Raising a lower bound a few operators at a time: 8 electrons in 6 orbitals of methaneselenol with its C–Se bond stretched to 2.50 Å, in a state of higher spin

Methaneselenol (CH₄Se, SMILES C[SeH]), with its C–Se bond stretched from 1.96 to 2.50 Å. Bond lengths in Å: C–H5 1.09. We keep 8 electrons in 6 localized RHF/def2-SVP orbitals, and freeze the other 36. Filled in the mean field: 1 = σ(C–H5), 2 = s(Se), 3 = p(Se), 4 = σ(C–Se). Empty: 5 = σ*(C–Se), 6 = σ*(C–H5).

Let a_p and b_p remove an up and a down electron from orbital p, and E_pq = a_p†a_q + b_p†b_q. Then H = Σ h_pq E_pq + ½ Σ (pq|rs) (E_pq E_rs − δ_qr E_ps) is defined by these rounded integrals, with h_pq = h_qp and (pq|rs) = (qp|rs) = (rs|pq). Any others are set to zero. That can drop small repulsion integrals, apart from their mean field, which we add to h. With that and the rounding, this H is only a model of the active space. Energies are in millihartree.
h11 = −2747, h22 = −2908, h33 = −2484, h44 = −2714, h55 = −2453, h66 = −1847, h12 = 11, h13 = 9, h14 = −93, h15 = −76, h16 = −168, h23 = 12, h24 = −177, h25 = 122, h26 = 3, h34 = 15, h36 = −6, h45 = 42, h46 = −21, h56 = −63
(11|11) = 704, (11|22) = 171, (11|33) = 181, (11|44) = 324, (11|55) = 375, (11|66) = 635, (22|22) = 517, (22|33) = 417, (22|44) = 320, (22|55) = 308, (22|66) = 169, (33|33) = 422, (33|44) = 313, (33|55) = 292, (33|66) = 179, (44|44) = 428, (44|55) = 406, (44|66) = 319, (55|55) = 436, (55|66) = 372, (66|66) = 628
(14|14) = 15, (15|15) = 23, (16|16) = 151, (23|23) = 81, (24|24) = 33, (25|25) = 38, (34|34) = 16, (35|35) = 13, (45|45) = 127, (46|46) = 12, (56|56) = 20
(11|12) = −4, (11|13) = 6, (11|15) = −3, (11|16) = 4, (11|23) = −6, (11|24) = 13, (11|25) = −28, (11|26) = −4, (11|34) = −7, (11|36) = −7, (11|45) = 129, (11|46) = 24, (11|56) = 3, (22|14) = 5, (22|15) = 12, (22|16) = 15, (22|24) = −7, (22|25) = 12, (22|26) = 4, (22|36) = 6, (22|45) = −98, (22|46) = −5, (22|56) = 6, (33|14) = 7, (33|15) = 11, (33|16) = 14, (33|24) = 11, (33|25) = −6, (33|26) = 2, (33|36) = 5, (33|45) = −79, (33|46) = −3, (33|56) = 6, (44|12) = −3, (44|13) = −2, (44|14) = 20, (44|15) = 20, (44|16) = 57, (44|24) = 38, (44|25) = −39, (44|26) = −2, (44|45) = 23, (44|46) = 2, (44|56) = 6, (55|12) = −2, (55|14) = 15, (55|15) = 15, (55|16) = 83, (55|24) = 20, (55|25) = −27, (55|45) = 67, (66|12) = −3, (66|13) = 6, (66|14) = −3, (66|15) = −4, (66|16) = −10, (66|23) = −4, (66|24) = 13, (66|25) = −27, (66|26) = −4, (66|34) = −5, (66|36) = −7, (66|45) = 129, (66|46) = 19, (66|56) = −2
(12|25) = 2, (12|45) = −2, (13|16) = −2, (14|15) = 17, (14|16) = 12, (14|23) = −2, (14|24) = 2, (14|25) = −2, (14|34) = −2, (14|45) = 6, (14|46) = 8, (14|56) = 13, (15|16) = 7, (15|25) = −2, (15|45) = 2, (15|46) = 11, (15|56) = 18, (16|23) = 2, (16|24) = 2, (16|25) = −7, (16|34) = 2, (16|36) = 2, (16|45) = 44, (16|46) = −9, (16|56) = −6, (23|26) = 2, (23|34) = 11, (23|35) = −8, (23|46) = −3, (24|25) = −35, (24|45) = −4, (25|26) = 2, (25|45) = −8, (26|45) = −2, (34|35) = −14, (34|46) = −3, (34|56) = −2, (36|45) = −4, (45|46) = 5, (45|56) = −4, (46|56) = 14

Here we take a higher spin than the mean field has, and keep the same orbitals and geometry.

E₀ is the lowest energy of this finite-basis H for N↑ = 5 up and N↓ = 3 down electrons. Write u_p = a_p†a_p and d_p = b_p†b_p for the occupations. ⟨H⟩ is linear in the moments, the expectation values of normal-ordered products, which make up the reduced density matrices (RDMs). As H is real, we can take the state to be real, so that a product and its adjoint have the same moment. Minimizing ⟨H⟩ over all values of the moments that meet a chosen set of necessary conditions is a semidefinite program, and gives a lower bound (the variational 2-RDM method, or bootstrap).

The N-representability conditions that we impose are:
- Sum rules: ⟨(N↑ − 5)X⟩ = ⟨(N↓ − 3)X⟩ = 0, where X is 1, a_p†a_q or b_p†b_q.
- Box bounds: a product of occupations has a moment between 0 and 1, and any other moment is within ±0.5.
- ⟨A†A⟩ ≥ 0 for each single operator A that is a product of one or two creators or annihilators.
- The square O†O has ⟨O†O⟩ ≥ 0 for every real combination O of the operators in a chosen basis, so that their moment matrix ⟨A†B⟩ is positive semidefinite. It has a block for each way of changing N↑ and N↓: a†a (with b†b and 1), a†b, b†a, aa, ba, bb, a†a†, a†b†, b†b†, a, b, a† and b†. Complete blocks give the P (pair), Q (hole pair) and G (particle–hole) conditions.

This H is small enough to diagonalize, so we do that first. To make a trial state, we take the main kets of the exact lowest state, and optimize and round their amplitudes. This trial state, which we don't normalize, gives an upper bound. In its kets, pq creates the singlet pair a_p†b_q† + a_q†b_p†, pp creates a_p†b_p†, and a lone p creates a_p†.
ψ = 1000|11 22 44 3 5⟩ + 367|11 22 55 3 4⟩ − 87|22 44 66 3 5⟩ + 67|11 22 44 3 6⟩ + 67|11 44 55 2 3⟩ − 57|16 22 44 3 5⟩ + 38|22 33 44 1 5⟩ − 34|22 55 66 3 4⟩ − 31|15 22 44 3 6⟩ − 30|11 22 33 4 5⟩ + 22|11 22 56 3 4⟩ − 16|14 22 55 3 6⟩ + 10|22 44 55 3 6⟩ + 7|11 22 66 3 4⟩ + 7|11 33 44 2 5⟩ − 7|16 22 55 3 4⟩ − 6|44 55 66 2 3⟩ − 5|11 22 33 4 6⟩ + 5|11 44 56 2 3⟩ − 5|14 22 66 3 5⟩ + 5|22 33 55 1 4⟩ + 5|22 44 66 1 3⟩ − 4|11 22 66 3 5⟩ + 4|22 33 44 1 6⟩ + 4|22 33 44 5 6⟩ + 4|22 44 55 1 3⟩ − 4|22 45 66 1 3⟩ + 4|22 55 66 1 3⟩ + 3|11 22 33 5 6⟩ − 3|11 22 44 5 6⟩ + 3|16 22 33 4 5⟩ − 2|11 22 45 3 6⟩ − 2|11 33 46 2 5⟩ + 2|11 33 55 2 4⟩ − 2|16 44 55 2 3⟩ + 2|22 33 66 4 5⟩ + 2|22 44 66 1 5⟩ − 2|33 44 55 1 2⟩ + |11 22 34 5 6⟩ − |11 26 55 3 4⟩ + |12 44 55 3 6⟩
Its energy is U ≈ −12941.541, and its correlation energy, counted from the determinant of its most occupied natural orbitals, is 15.5. The orbitals hold 1.98, 2.00, 1.00, 1.88, 1.12 and 0.03 electrons, each rounded separately. By the gap we mean U minus the lower bound, and by a gain or loss a rise or fall of the lower bound. We also solve with complete blocks beforehand, and use that bound and E₀ to judge our progress and decide when to stop.

We start from the 193 operators that come nearest to annihilating ψ, and add 9 by a quick search that, after each solve, takes the candidate with the highest estimated gain per operator. That gives this basis:
Block a†a: all but the constant, u1, u2, u3, u4, u5, a6†a1, a6†a2, a6†a3, a6†a4, a6†a5, d1, d2, b3†b1, b3†b4, b5†b2, b5†b4, b6†b1 and b6†b2
Block a†b: all but a6†b1 and a6†b2
Block b†a: all but b3†a1, b3†a2, b3†a3, b3†a4, b3†a5, b5†a2, b5†a3, b5†a4, b5†a5, b6†a1, b6†a2, b6†a3, b6†a4 and b6†a5
Block aa: a6a1, a6a2, a6a3, a6a4, a6a5
Block ba: all but b1a1, b2a1, b4a1, b1a2, b2a2, b4a2, b1a3, b2a3, b4a3, b1a4, b2a4, b4a4, b1a5, b2a5 and b4a5
Block bb: all but b2b1, b4b1, b5b1, b4b2 and b5b2
Block a†b†: all but a6†b3† and a6†b4†
Block b†b†: all but b3†b4†, b3†b5†, b3†b6†, b4†b6† and b5†b6†
Block a: a6
Block b: b3, b5, b6
Block a†: all but a6†
Block b†: b1†, b2†, b4†
The bound is then −12956.77.

At each step we look for single operators or small groups that would rule out the current minimizer, and shortlist them, mainly by cheap estimates that use ψ. We try each candidate by solving again, and keep the one that raises the bound most per operator. Those that we show or work through are picked afterwards: the winner, and a sample that favours large gains and violations. Choices are made before rounding, and ties or very near ties are broken arbitrarily. Gains, losses and computed bounds follow from the rounded gaps, so a very small gain or loss shows as zero. Moments, matrix entries, weights and other diagnostics are each rounded from unrounded values, so they can disagree in the last digits, or show as zero when small. Numbers are computed in floating point unless they are called proved. Proved bounds are rounded outwards, and the windows between them come from the printed numbers, as do percentages. By the minimizer we mean the optimal moments, taken near their analytic centre if they aren't unique.

The dual solution is a certificate: it writes ⟨H⟩ as the bound plus nonnegative terms, such as weighted squares. A term's slack is its value in ψ, so the slacks add up to the gap and show where the bound, or ψ, falls short. In a tight certificate, an operator's square can therefore have a large weight only if the operator nearly annihilates ψ. A certificate's split into squares isn't unique, so squares that we quote in different places can come from different splits. If a square averages to −v at the minimizer, forcing it up to zero should raise the bound by about kv²/2, where k is its stiffness. A new operator often gains more than that, since it allows other squares too. One extra solve gives the stiffness of every square: 1/k = gᵀ(∇²Φ)⁻¹g, where g is the gradient of that average with respect to the independent moments, and Φ = −μ Σ log det is the interior-point solver's barrier, summed over the blocks and scalar inequalities, at the central path's point with μ = gap/200.

Step 1. The gap is 15.23. We try 29 candidates, and show 6.
Slack in each block or other part of the certificate, leaving out any that rounds to zero: box bounds 2.0, a†a 5.1, a†b 1.8, bb 0.7, a†b† 4.2, b†b† 1.4.
add | lowest eigenvector of the enlarged matrix | eigenvalue −v | eigenvector's square in ψ | k | kv²/2 | gain
a6†a1 | 0.8 b1†b3 − 0.4 a6†a1 − 0.3 b1†b6 − 0.2 b4†b5 + … | −0.22 | 0.14 | 390 | 9.4 | 9.28
d1 | 0.5 b4†b5 − 0.4 b2†b4 + 0.4 d1 + 0.3 u6 + … | −0.013 | 0.0035 | 4100 | 0.35 | 1.10
a6†b1 | 0.8 a1†b3 + 0.4 a6†b1 − 0.3 a1†b6 + 0.1 a6†b6 + … | −0.22 | 0.13 | 350 | 8.5 | 8.06
b1a1 | 0.9 b3a6 − 0.4 b1a1 − 0.3 b6a6 − 0.1 b6a1 + … | −0.21 | 0.14 | 390 | 8.6 | 6.89
a6†b3† | 0.9 a1†b1† − 0.4 a6†b3† + 0.1 a6†b1† + 0.1 a6†b6† + … | −0.22 | 0.16 | 370 | 9.0 | 2.47
b3†b4†, b3†b5† | 0.9 b3†b4† − 0.3 b3†b5† + 0.3 b2†b4† + 0.1 b2†b3† + … | −0.024 | 0.0010 | 1500 | 0.43 | 2.88
We keep a6†a1, which moves an electron from σ(C–H5) to σ*(C–H5). To see why b1†b6 and a6†a1 go together, note that b1†b6|22 44 66 3 5⟩ = a6†a1|11 22 44 3 5⟩. These kets have amplitudes −87 and 1000 in ψ, so they cancel in b1†b6 + 0.087 a6†a1. Its square averages to 0.0030 in ψ, against 0.011 for b1†b6 alone.

Step 2. The gap is 5.95. We try 29 candidates, and show 9.
Terms with most slack, taking at most one from each block: the square of b1†b4 − 0.67 b1†b5 + 0.63 b6†b5 + 0.33 a5†a6 + … with weight 134 has 1.8; the square of b2†b3† − 0.16 b1†b5† − 0.04 b1†b3† + 0.03 b2†b6† + … with weight 163 has 0.6; the square of a1†b1† − 0.46 a5†b1† − 0.38 a4†b1† − 0.33 a1†b6† + … with weight 362 has 0.38.
The minimizer has ⟨d4⟩ = 0.83 (0.88 in ψ) and ⟨d1d3⟩ = 0.06 (0.00 in ψ). For A = b4†b5, B = b2†b4, C = d1 and D = d3,
⟨A†A⟩ = ⟨d5⟩ − ⟨d4d5⟩ = 0.1104
⟨A†B⟩ = 0, ⟨B†B⟩ = ⟨d4⟩ − ⟨d2d4⟩ = 0.0114
⟨A†C⟩ = ⟨d1b4†b5⟩ = −0.3043, ⟨B†C⟩ = ⟨d1b2†b4⟩ = 0.0419, ⟨C†C⟩ = ⟨d1⟩ = 0.974
⟨A†D⟩ = ⟨d3b4†b5⟩ = 0.0110, ⟨B†D⟩ = ⟨d3b2†b4⟩ = 0.009, ⟨C†D⟩ = ⟨d1d3⟩ = 0.065, ⟨D†D⟩ = ⟨d3⟩ = 0.081
So O = A − 0.8B + 0.4C − 0.3D has ⟨O†O⟩ = −0.0073, against 0.011 in ψ.
Adding d1 would give the enlarged matrix the lowest eigenvalue −0.012, whose eigenvector's square has stiffness 5800, which suggests a gain of 0.42. It gains 1.19.
Other candidates:
add | eigenvector | −v | in ψ | k | kv²/2 | gain
u3 | 0.5 b4†b5 − 0.4 a5†a6 + 0.4 u3 − 0.4 b2†b4 + … | −0.0054 | 0.0024 | 12000 | 0.17 | 0.56
d1, b5†b4 | 0.4 d1 + 0.4 b4†b5 − 0.4 d3 + 0.4 d5 + … | −0.029 | 0.0023 | 1300 | 0.55 | 2.65
b3†b4 | 0.9 b3†b5 + 0.3 b3†b4 + 0.2 b2†b6 + 0.2 b1†b5 + … | −0.026 | 0.0032 | 670 | 0.23 | 0.95
a6†b1 | 0.5 a1†b3 − 0.5 a5†b5 − 0.4 a1†b6 + 0.2 a6†b1 + … | −0.018 | 0.0040 | 1400 | 0.23 | 1.43
b5b1 | 0.7 b6b1 − 0.5 b6b4 − 0.4 b6b5 − 0.2 b5b1 + … | −0.0050 | 0.0016 | 37000 | 0.46 | 0.88
a6†b3† | 0.6 a1†b1† − 0.4 a5†b3† + 0.3 a6†b1† − 0.1 a6†b3† + … | −0.0094 | 0.0050 | 1000 | 0.04 | 0.38
b3†b4† | 0.9 b2†b3† − 0.3 b3†b4† + 0.1 b1†b5† + 0.06 b1†b3† + … | −0.011 | 0.0021 | 13000 | 0.79 | 1.32
b3†b5† | 0.9 b2†b3† + 0.2 b1†b5† + 0.1 b1†b4† − 0.1 b3†b5† + … | −0.010 | 0.0022 | 12000 | 0.60 | 1.28
We keep a6†b1, which moves an electron from σ(C–H5) to σ*(C–H5) and flips its spin. Note that a1†b6|22 44 66 3 5⟩ = −a6†b1|11 22 44 3 5⟩. These kets have amplitudes −87 and 1000 in ψ, so they cancel in a1†b6 − 0.087 a6†b1. Its square averages to 0.000029 in ψ, against 0.0076 for a1†b6 alone. The new certificate has a6†b1 in the square of a1†b6 + 0.3 a1†b1 − 0.22 a5†b1 − 0.15 a6†b1 + …, with weight 430, and its cross terms with a6†b1 supply 125 of the coefficient 302 of ⟨a1†b1†b6a6⟩ in ⟨H⟩.

Step 3. The gap is 4.52. We try 30 candidates, and show 6.
The minimizer has ⟨d3⟩ = 0.06 (0.00 in ψ). For A = b2†b3† and B = b3†b5†,
⟨A†A⟩ = 1 − ⟨d2⟩ − ⟨d3⟩ + ⟨d2d3⟩ = 0.000
⟨A†B⟩ = ⟨b2†b5⟩ − ⟨d3b2†b5⟩ = 0.088, ⟨B†B⟩ = 1 − ⟨d3⟩ − ⟨d5⟩ + ⟨d3d5⟩ = 0.84
So O = A − 0.1B has ⟨O†O⟩ = −0.0092, against 0.0010 in ψ.
Adding b3†b5† would give eigenvalue −0.0094 and stiffness 25000, so we expect 1.1. It gains 1.30.
Other candidates:
add | eigenvector | −v | in ψ | k | kv²/2 | gain
u3 | 0.5 b4†b5 + 0.3 u3 − 0.3 b2†b4 − 0.3 a5†a6 + … | −0.0030 | 0.0015 | 18000 | 0.08 | 0.28
b3†b4 | 0.9 b3†b5 + 0.3 b3†b4 + 0.2 b2†b6 − 0.1 b3†b2 + … | −0.019 | 0.0028 | 2300 | 0.42 | 0.72
a6†b2 | 0.9 a6†b5 + 0.3 a6†b4 − 0.2 a5†b3 − 0.1 a6†b2 + … | −0.0043 | 0.0013 | 12000 | 0.11 | 0.28
b4b1 | 0.6 b6b5 − 0.5 b6b1 + 0.5 b6b4 − 0.07 b4b1 + … | −0.0040 | 0.0010 | 32000 | 0.26 | 0.63
b3†b4† | 0.9 b2†b3† − 0.3 b3†b4† + 0.1 b1†b5† − 0.08 b1†b2† + … | −0.010 | 0.0015 | 17000 | 0.85 | 1.35
We keep b3†b4†, which puts a pair into p(Se) and σ(C–Se). Note that b2†b3†|11 44 55 2 3⟩ = b3†b4†|11 22 55 3 4⟩. These kets have amplitudes 67 and 367 in ψ, so they cancel in b2†b3† − 0.18 b3†b4†. Its square averages to 0.000013 in ψ, against 0.0039 for b2†b3† alone. The new certificate has b3†b4† in the square of b2†b3† − 0.21 b3†b4† − 0.06 b1†b2† − 0.04 b2†b6† + …, with weight 299, and its cross terms with b3†b4† supply −128 of the coefficient −354 of ⟨b2†b4⟩ in ⟨H⟩.

Step 4. The gap is 3.17. We try 30 candidates, and show 11.
Slack by part: a†a 2.28, a†b 0.31, bb 0.25, a†b† 0.25, b†b† 0.08.
(a) The minimizer has ⟨u1u6⟩ = 0.010 (0.006 in ψ) and ⟨d4a1†a6⟩ = −0.024 (−0.018 in ψ; coefficient 114 in ⟨H⟩). For A = a1†a6, B = b4†b5, C = d4 and D = b6†b1,
⟨A†A⟩ = ⟨u6⟩ − ⟨u1u6⟩ = 0.0099
⟨A†B⟩ = ⟨a1†b5†b4a6⟩ = 0.0086, ⟨B†B⟩ = ⟨d5⟩ − ⟨d4d5⟩ = 0.1132
⟨A†C⟩ = ⟨d4a1†a6⟩ = −0.0242, ⟨B†C⟩ = ⟨b4†b5⟩ = −0.3064, ⟨C†C⟩ = ⟨d4⟩ = 0.861
⟨A†D⟩ = ⟨a1†b1†b6a6⟩ = −0.095, ⟨B†D⟩ = −⟨b1†b4†b6b5⟩ = −0.018, ⟨C†D⟩ = ⟨d4b1†b6⟩ = −0.046, ⟨D†D⟩ = ⟨d1⟩ − ⟨d1d6⟩ = 0.98
So O = A + 0.6B + 0.25C + 0.1D has ⟨O†O⟩ = −0.0029, against 0.00067 in ψ.
Adding b6†b1 would give eigenvalue −0.0057 and stiffness 17000, so we expect 0.28. It gains 0.84.
(b) The minimizer has ⟨d5b1†b6⟩ = 0.003 (−0.003 in ψ; coefficient 130 in ⟨H⟩), ⟨d4d6⟩ = 0.0074 (0.0095 in ψ), ⟨d6b4†b5⟩ = −0.0035 (−0.0029 in ψ; coefficient 230 in ⟨H⟩), ⟨d1d5⟩ = 0.11, ⟨d5d6⟩ = 0.0017 and ⟨b1†b5†b6b4⟩ = −0.019. For O = b6b5 + 0.7 b6b4 + 0.1 b5b1,
⟨O†O⟩ = ⟨d5d6⟩ + 0.49⟨d4d6⟩ + 0.01⟨d1d5⟩ + 1.4⟨d6b4†b5⟩ − 0.2⟨d5b1†b6⟩ + 0.14⟨b1†b5†b6b4⟩ = 0.00170 + 0.00363 + 0.00110 − 0.00490 − 0.00060 − 0.00266 = −0.00173, against 0.00073 in ψ.
Adding b5b1 would give eigenvalue −0.0034 and stiffness 50000, so we expect 0.29. It gains 0.50.
Gains from other candidates: the constant → 0.27; d2 → 0.11; b3†b4 → 0.28; a6†b2 → 0.20; b2b1 → 0.03; b2b1, b4b1 and b5b1 → 1.40; a3†a4† and a3†a5† → 0.21; a4†a6† and a5†a6† → 0.09; b3†b5† → 0.34.
We keep b6†b1, which moves an electron from σ(C–H5) to σ*(C–H5). Note that a1†a6|22 44 66 3 5⟩ = b6†b1|11 22 44 3 5⟩. These kets have amplitudes −87 and 1000 in ψ, so they cancel in a1†a6 + 0.087 b6†b1. Its square averages to 0.00082 in ψ, against 0.0083 for a1†a6 alone. The new certificate has b6†b1 in the square of a1†a6 + 0.3 b1†b6 + 0.16 a4†a5 + 0.1 b6†b1 + …, with weight 534, and its cross terms with b6†b1 supply 108 of the coefficient 302 of ⟨a1†b1†b6a6⟩ in ⟨H⟩.

Step 5. The gap is 2.334. We try 29 candidates.
Terms with most slack: the square of b1†b4 + 0.73 b6†b5 − 0.62 b1†b5 + 0.3 a2†a4 + … with weight 100 has 1.3.
As a check, we then solve for each operator not yet in block a†a, with these gains: the constant → 0.292; u1 → 0.314; u2 → 0.281; u3 → 0.201; u4 → 0.236; u5 → 0.178; a6†a2 → 0.000; a6†a3 → 0.000; a6†a4 → 0.021; a6†a5 → 0.023; d1 → 0.369; d2 → 0.144; b3†b1 → 0.051; b3†b4 → 0.568; b5†b2 → 0.101; b5†b4 → 0.513; b6†b2 → 0.429.
And for each not yet in block a†b: a6†b2 → 0.388.
And for each not yet in block b†a: b3†a1 → 0.000; b3†a2 → 0.000; b3†a3 → 0.000; b3†a4 → 0.001; b3†a5 → 0.002; b5†a2 → 0.000; b5†a3 → 0.000; b5†a4 → 0.000; b5†a5 → 0.003; b6†a1 → 0.000; b6†a2 → 0.000; b6†a3 → 0.000; b6†a4 → 0.000; b6†a5 → 0.000.
And for each not yet in block bb: b2b1 → 0.018; b4b1 → 0.252; b5b1 → 0.332; b4b2 → 0.240; b5b2 → 0.233.
And for each not yet in block a†b†: a6†b3† → 0.176; a6†b4† → 0.095.
And for each not yet in block b†b†: b3†b5† → 0.520; b3†b6† → 0.021; b4†b6† → 0.008; b5†b6† → 0.007.
The best of these is also the best of our candidates. We keep b3†b4, which moves an electron from σ(C–Se) to p(Se). The operator b3†b4 + 2.7 b3†b5 takes an electron from the combination of orbitals φ4 + 2.7φ5 (where φ_p is orbital p), which holds only 0.006 down electrons. So its square averages to only 0.046 in ψ, against 0.88 for b3†b4 alone. The new certificate has b3†b4 in the square of b3†b5 + 0.37 b3†b4 + 0.29 a2†a1 − 0.24 a2†a6 + …, with weight 79, and its cross terms with b3†b4 supply 58 of the coefficient 84 of ⟨b4†b5⟩ in ⟨H⟩.

Step 6. The gap is 1.766. We try 30 candidates, and show 13.
(a) The minimizer has ⟨b1†b5†b4b3⟩ = 0.0215 (0.012 in ψ; coefficient 0 in ⟨H⟩), ⟨d3b2†b4⟩ = 0.0048 (0.000 in ψ; coefficient 0 in ⟨H⟩), ⟨d1d5⟩ = 0.118, ⟨d2d3⟩ = 0.020, ⟨d3d4⟩ = 0.0033 and ⟨b1†b5†b3b2⟩ = 0.005. For O = b4b3 + 0.3 b3b2 − 0.2 b5b1,
⟨O†O⟩ = ⟨d3d4⟩ + 0.09⟨d2d3⟩ + 0.04⟨d1d5⟩ − 0.6⟨d3b2†b4⟩ − 0.4⟨b1†b5†b4b3⟩ − 0.12⟨b1†b5†b3b2⟩ = 0.0033 + 0.0018 + 0.0047 − 0.0029 − 0.0086 − 0.0006 = −0.0023, against 0.0011 in ψ.
Adding b5b1 would give eigenvalue −0.0043 and stiffness 37000, so we expect 0.34. It gains 0.540.
(b) The minimizer has ⟨d4b1†b3⟩ = −0.060 (−0.033 in ψ; coefficient 0 in ⟨H⟩), ⟨d1d4⟩ = 0.86, ⟨d1d6⟩ = 0.0000, ⟨d1b4†b6⟩ = −0.024 and ⟨b1†b6†b4b3⟩ = 0.0002. For O = b4b3 + 0.9 b6b1 + 0.1 b4b1,
⟨O†O⟩ = ⟨d3d4⟩ + 0.81⟨d1d6⟩ + 0.01⟨d1d4⟩ + 1.8⟨b1†b6†b4b3⟩ + 0.2⟨d4b1†b3⟩ + 0.18⟨d1b4†b6⟩ = 0.0033 + 0.0000 + 0.0086 + 0.0004 − 0.0120 − 0.0043 = −0.0040, against 0.0017 in ψ.
Adding b4b1 would give eigenvalue −0.0047 and stiffness 38000, so we expect 0.42. It gains 0.525.
Gains from other candidates: u1 → 0.224; u4 → 0.161; a6†a5 → 0.049; d1, b5†b2 and b5†b4 → 0.805; b5†b4 → 0.367; b6†b2 → 0.272; a6†b2 → 0.132; b2b1 → 0.028; a6†b3† → 0.237; b3†b5† → 0.065; b3†b5† and b3†b6† → 0.324.
We keep b5b1, which takes a pair from σ(C–H5) and σ*(C–Se). Note that b6b1|11 22 56 3 4⟩ = b5b1|11 22 55 3 4⟩. These kets have amplitudes 22 and 367 in ψ, so they cancel in b6b1 − 0.06 b5b1. Its square averages to 0.000072 in ψ, against 0.00052 for b6b1 alone. The new certificate has b5b1 in the square of b6b1 + 0.59 b4b3 − 0.39 b5b3 − 0.15 b5b1 + …, with weight 217.

Step 7. The gap is 1.226. We try 30 candidates.
Slack by part: a†a 0.91, a†b 0.12, bb 0.03, a†b† 0.15, b†b† 0.02.
Terms with most slack: the square of b1†b5 − 0.8 b6†b5 − 0.59 a2†a4 + 0.55 a5†a1 + … with weight 72 has 0.34.
As a check, we then solve for each operator not yet in block a†a, with these gains: the constant → 0.170; u1 → 0.213; u2 → 0.167; u3 → 0.112; u4 → 0.144; u5 → 0.093; a6†a2 → 0.001; a6†a3 → 0.001; a6†a4 → 0.046; a6†a5 → 0.101; d1 → 0.251; d2 → 0.067; b3†b1 → 0.037; b5†b2 → 0.108; b5†b4 → 0.339; b6†b2 → 0.352.
And for each not yet in block a†b: a6†b2 → 0.154.
And for each not yet in block b†a: b3†a1 → 0.000; b3†a2 → 0.000; b3†a3 → 0.000; b3†a4 → 0.001; b3†a5 → 0.001; b5†a2 → 0.000; b5†a3 → 0.000; b5†a4 → 0.000; b5†a5 → 0.002; b6†a1 → 0.000; b6†a2 → 0.000; b6†a3 → 0.000; b6†a4 → 0.000; b6†a5 → 0.000.
And for each not yet in block bb: b2b1 → 0.001; b4b1 → 0.123; b4b2 → 0.006; b5b2 → 0.006.
And for each not yet in block a†b†: a6†b3† → 0.170; a6†b4† → 0.103.
And for each not yet in block b†b†: b3†b5† → 0.023; b3†b6† → 0.028; b4†b6† → 0.000; b5†b6† → 0.002.
The best of these is also the best of our candidates. We keep b6†b2, which moves an electron from s(Se) to σ*(C–H5).

Step 8. The gap is 0.874. We try 29 candidates, and show 7.
add | eigenvector | −v | in ψ | k | kv²/2 | gain
u3 | 0.4 b2†b3 + 0.4 d5 − 0.3 u3 − 0.3 b4†b5 + … | −0.0013 | 0.00050 | 30000 | 0.025 | 0.079
d1 | 0.5 b4†b5 − 0.4 b2†b3 + 0.4 d1 − 0.4 d5 + … | −0.0033 | 0.00072 | 12000 | 0.065 | 0.201
b3†b1 | 0.5 b4†b5 − 0.5 b2†b5 + 0.4 b4†b6 + 0.04 b3†b1 + … | −0.00065 | 0.0012 | 35000 | 0.007 | 0.030
b5†b2 | 0.6 a1†a6 − 0.5 a5†a6 + 0.3 b4†b5 − 0.1 b5†b2 + … | −0.0015 | 0.00055 | 7000 | 0.008 | 0.068
a6†b2 | 0.8 a6†b5 − 0.5 a1†b5 + 0.3 a6†b4 − 0.07 a6†b2 + … | −0.0016 | 0.00018 | 75000 | 0.10 | 0.170
b2b1, b4b1 | 0.8 b5b1 − 0.4 b6b5 + 0.3 b4b1 + 0.2 b6b1 + … | −0.0023 | 0.00008 | 24000 | 0.063 | 0.174
a6†b3† | 0.9 a6†b1† − 0.3 a5†b3† + 0.2 a1†b1† − 0.06 a6†b3† + … | −0.0021 | 0.00042 | 43000 | 0.095 | 0.155
We keep d1, which counts the down electrons in σ(C–H5). The new certificate has d1 in the square of b4†b5 + 0.89 a2†a4 − 0.52 d5 + 0.46 d1 + …, with weight 60, and its cross terms with d1 supply 55 of the coefficient 224 of ⟨d1b4†b5⟩ in ⟨H⟩.

Step 9. The gap is 0.673. We try 30 candidates.
Slack by part: a†a 0.45, a†b 0.10, bb 0.04, a†b† 0.07, b†b† 0.01.
As a check, we then solve for each operator not yet in block a†a, with these gains: the constant → 0.081; u1 → 0.039; u2 → 0.075; u3 → 0.102; u4 → 0.053; u5 → 0.074; a6†a2 → 0.001; a6†a3 → 0.001; a6†a4 → 0.033; a6†a5 → 0.080; d2 → 0.081; b3†b1 → 0.034; b5†b2 → 0.030; b5†b4 → 0.153.
And for each not yet in block a†b: a6†b2 → 0.137.
And for each not yet in block b†a: b3†a1 → 0.000; b3†a2 → 0.000; b3†a3 → 0.000; b3†a4 → 0.001; b3†a5 → 0.000; b5†a2 → 0.000; b5†a3 → 0.000; b5†a4 → 0.000; b5†a5 → 0.001; b6†a1 → 0.000; b6†a2 → 0.000; b6†a3 → 0.000; b6†a4 → 0.000; b6†a5 → 0.000.
And for each not yet in block bb: b2b1 → 0.008; b4b1 → 0.036; b4b2 → 0.008; b5b2 → 0.007.
And for each not yet in block a†b†: a6†b3† → 0.106; a6†b4† → 0.060.
And for each not yet in block b†b†: b3†b5† → 0.048; b3†b6† → 0.026; b4†b6† → 0.000; b5†b6† → 0.000.
The best of these is also the best of our candidates. We keep b5†b4, which moves an electron from σ(C–Se) to σ*(C–Se). The operator b5†b4 + 2.7 d5 takes an electron from the combination of orbitals φ4 + 2.7φ5, which holds only 0.006 down electrons. So its square averages to only 0.041 in ψ, against 0.88 for b5†b4 alone.

In tables, O combines the new operators, and perhaps some already in the basis, so that its square has a negative average at the minimizer.

Steps 10 and 11, showing only what we keep:
step | gap | add | O | ⟨O†O⟩ | in ψ | gain
10 | 0.520 | a6†b3† | a6†b1† − 0.05 a6†b3† − 0.05 a6†b6† | −0.0010 | 0.00045 | 0.114
11 | 0.406 | b3†b1, b5†b2 | (no short one found with round coefficients and a sizeable violation) | – | – | 0.133

With 12 operators added, the bound is −12941.814 and the gap is 0.273. We stop here, because little is left to gain in this way.

To judge what completing one block would gain, we can add up kv²/2 over the negative eigenvectors that it would have at the last minimizer:
block | lowest eigenvalue | Σ kv²/2 | gain
a†a | −0.00073 | 0.032 | 0.100
a†b | −0.00026 | 0.007 | 0.016
b†a | −0.000040 | <0.001 | 0.000
aa | 0.0017 | 0 | 0.000
ba | −0.000058 | 0.001 | 0.001
bb | −0.00047 | 0.013 | 0.078
a†a† | −0.00034 | 0.012 | 0.044
a†b† | −0.00015 | 0.002 | 0.009
b†b† | −0.000042 | 0.001 | 0.004
Completing every block, which gives all of P, Q and G, would leave a gap of 0.081. Adding the T1 and T2 conditions as well, ⟨O†O + OO†⟩ ≥ 0 for every cubic O, would leave 0.020.

The sum-of-squares certificate for the conditions that we chose, rounded to rational numbers and verified in exact arithmetic, proves E₀ ≥ −12941.815. These are some of its main squares:
weight | operator | slack
577 | a1†a6 + 0.69 b1†b6 + 0.13 a4†a5 + 0.1 d5 + … | 0.038
374 | a1†b6 + 0.2 a5†b5 + 0.17 a1†b1 + 0.16 a6†b6 + … | 0.001
359 | a1†b1† − 0.14 a6†b1† + 0.14 a4†b6† + 0.11 a5†b6† + … | 0.003
274 | a2†a4 + 0.56 a2†a5 + 0.33 b4†b5 + 0.23 d6 + … | 0.020
137 | b2†b1 − 0.52 b6†b5 + 0.35 a2†a3 + 0.35 b4†b1 + … | 0.013
93 | a5†a6 − 0.5 b2†b6 + 0.49 b1†b5 + 0.43 b6†b5 + … | 0.021

With the trial state, we have proved −12941.815 ≤ E₀ ≤ −12941.540, a window of 0.275, or 1.8% of ψ's correlation energy. Our earlier diagonalization gave E₀ ≈ −12941.561, so the lower bound is off by 0.254 and the upper by 0.021.